Temple and Schur bounds for Fe₄ as a sulfide-bridged cubane

Sites 1, 4 are Fe²⁺ (s = 2); sites 2, 3 are Fe³⁺ (s = 5/2). H = Σ J Sᵢ·Sⱼ over 6 bonds (model values, cm⁻¹):
J = 300 on 2–3
J = 280 on 1–2, 3–4
J = 250 on 1–3, 2–4
J = 50 on 1–4
Bound E(S), the lowest energy of total spin S, and find the ground state's spin.

Bounds are rounded outwards (lower ones down, upper ones up), and the squared elements w and the terms of Schur's sum are rounded up. Errors and differences come from the printed numbers.

With S(…) summing spins, H is H₀ = 50 S₁·S₄ + 300 S₂·S₃ + 250 S(1,4)·S(2,3) plus V = 30 S₁·S₂ + 30 S₃·S₄. If S(1,4) and S(2,3) have spins a and b, H₀ has Kambe's levels ε = −100 a(a+1) + 25 b(b+1) + 125 S(S+1) − 2925. Piece by piece,
  30 S₁·S₂ ≥ −30×2×(5/2 + 1) = −210
  30 S₃·S₄ ≥ −30×2×(5/2 + 1) = −210
So V ≥ −210 − 210 = −420.

By Weyl, a sector's nth level is at least its nth ε − 420; ρ is this bound for n = 2. Its first Kambe state has ⟨H⟩ = η ≥ E, where each bond of V adds J × projection factors × the dot product of the groups it joins. V's squared elements w to other states follow from 6j symbols, and only nonzero ones are listed. Temple gives E ≥ η − Σw/(ρ − η) if η < ρ. The Schur complement gives E ≥ L if L < ρ and Σ w/(ε − 420 − L) ≤ η − L.

S = 0, 5 multiplets: (a, b) = (4, 4) at ε = −4425, (3, 3) at −3825, (2, 2) at −3375, (1, 1) at −3075, …
  η = −4425 + 30×(1/2)×(1/2)×(−20) + 30×(1/2)×(1/2)×(−20) = −4725, and ρ = −4245.
  To (3, 3) at −3825: w = (30 + 30)²×20/7 < 10286
  Temple: E ≥ −4725 − 10286/480 ≥ −4746.5.
  Schur: L = −4745.6 works, as 10286/500.6 ≤ 20.55 ≤ 20.6.

S = 1, 13 multiplets: (a, b) = (4, 3) at ε = −4375, (4, 4) at −4175, (4, 5) at −3925, (3, 2) at −3725, …
  η = −4375 + 30×(1/2)×(1/2)×(−15) + 30×(1/2)×(1/2)×(−15) = −4600, and ρ = −4595.
  To (3, 2) at −3725: w = (30 + 30)²×729/196 < 13390
  To (3, 4) at −3375: w = (30 + 30)²×5/1764 < 10.21
  Temple: E ≥ −4600 − 13400.21/5 ≥ −7280.1, worse than Weyl's −4795.
  Schur: L = −4627.8 works, as 13390/482.8 + 10.21/832.8 ≤ 27.74 + 0.02 = 27.76 ≤ 27.8.

Diagonalization certifies −4739.3980 ≤ E(0) ≤ −4739.3979. Errors from that upper end, relative to η − E ≈ −4725 + 4739.3979 = 14.3979, with Schur and Ritz keeping the lowest Kambe states exactly:
  Weyl: ≥ −4845 (733%)
  Temple: ≥ −4746.5 (49%)
  1 state: ≥ −4745.6 (43%), ≤ −4725 (100%)
  2 states: ≥ −4739.53 (0.92%), ≤ −4739.01 (2.7%)
  3 states: ≥ −4739.4002 (0.016%), ≤ −4739.3900 (0.055%)
Second-order perturbation theory, −4725 − 10286/600 ≈ −4742.1, is too low by 19% of η − E.

For other spins Weyl gives E(2) ≥ −4445 from (4, 2), E(3) ≥ −3795 from (4, 1), E(4) ≥ −2845 from (4, 0), and no less for the rest. So S = 0 is lowest, by between −4627.8 + 4739.3979 = 111.5979 and −4600 + 4739.398 = 139.398 cm⁻¹.